Diamagnetism and the Landau bound combined

(a) A particle in the plane has H = Π² + V, where Π = p − A and ħ = 2m = 1. The field curl A is B = 6r + 1, and V = r²/2. Enclose its lowest energy E₀ over all angular momenta.
(b) As in (a), with B = 6r + 2.

Bounds are rounded outwards (lower ones down, upper ones up). Gaps and percentages come from the rounded numbers as printed.

(a) As [Π₁, Π₂] = iB, Π² − B is a square. By the diamagnetic inequality also Π² ≥ div W − W² for any radial field W, with div W = W′ + W/r. Mixing them in shares θ and 1 − θ gives H ≥ U = V + θB + (1 − θ)(div W − W²).

θ = 1 has U = r²/2 + 6r + 1, and so E₀ ≥ 1.

θ = 0 with W = 2r/3 has
  U = r²/2 + (4/3 − 4r²/9) = r²/18 + 4/3
  U − 4/3 = r²/18 ≥ 0
so E₀ ≥ 4/3 > 1.33.

θ = 2/3 with W = r + 1 has
  U = r²/2 + (2/3)(6r + 1) + (1/3)(−r² − 2r + 1 + 1/r) = r²/6 + 10r/3 + 1 + 1/(3r)
  r(U − 3) = r³/6 + 10r²/3 − 2r + 1/3 = 3(r − 1/3)² + r³/6 + r²/3 ≥ 0
so E₀ ≥ 3.

Upper bound. Take A azimuthal, of size 2r² + r/2. Radial states see the potential 4r⁴ + 2r³ + 3r²/4. The state ψ = e^(−a²r²/2) has ⟨rⁿ⁺²⟩/⟨rⁿ⟩ = (n + 2)/(2a²) and ⟨r⟩ = √π/(2a), and kinetic energy a². So ⟨H⟩ = a² + 8/a⁴ + 3√π/(2a³) + 3/(4a²), which has a minimum near a = 1.71, and a = 5/3 gives E₀ ≤ 25/9 + 648/625 + 81√π/250 + 27/100 < 4.66.

So 3.00 ≤ E₀ ≤ 4.66, a gap of 37% of ⟨Π²⟩ (4.43). Numerically (uncertified) E₀ ≈ 4.605. On the same scale the lower bounds 1.00, 1.33 and 3.00 miss it by 81%, 74% and 36%, and the upper by 1.2%.

(b) θ = 1 has U = r²/2 + 6r + 2, and so E₀ ≥ 2.

θ = 0 with W = 2r/3 has
  U = r²/2 + (4/3 − 4r²/9) = r²/18 + 4/3
  U − 4/3 = r²/18 ≥ 0
so E₀ ≥ 4/3 > 1.33.

θ = 3/4 with W = r + 3/2 has
  U = r²/2 + (3/4)(6r + 2) + (1/4)(−r² − 3r − 1/4 + 3/(2r)) = r²/4 + 15r/4 + 23/16 + 3/(8r)
  r(U − 23/6) = r³/4 + 15r²/4 − 115r/48 + 3/8 = (r − 1/3)²(r/4 + 23/192) + (243/64)(r − 25/81)² ≥ 0
so E₀ ≥ 23/6 > 3.83.

Upper bound. Take A azimuthal, of size 2r² + r. Radial states see the potential 4r⁴ + 4r³ + 3r²/2. The state ψ = e^(−a²r²/2) has ⟨rⁿ⁺²⟩/⟨rⁿ⟩ = (n + 2)/(2a²) and ⟨r⟩ = √π/(2a), and kinetic energy a². So ⟨H⟩ = a² + 8/a⁴ + 3√π/a³ + 3/(2a²), which has a minimum near a = 1.81, and a = 7/4 gives E₀ ≤ 49/16 + 2048/2401 + 192√π/343 + 24/49 < 5.40.

So 3.83 ≤ E₀ ≤ 5.40, a gap of 30% of ⟨Π²⟩ (5.19). Numerically (uncertified) E₀ ≈ 5.341. On the same scale the lower bounds 2.00, 1.33 and 3.83 miss it by 64%, 77% and 29%, and the upper by 1.1%.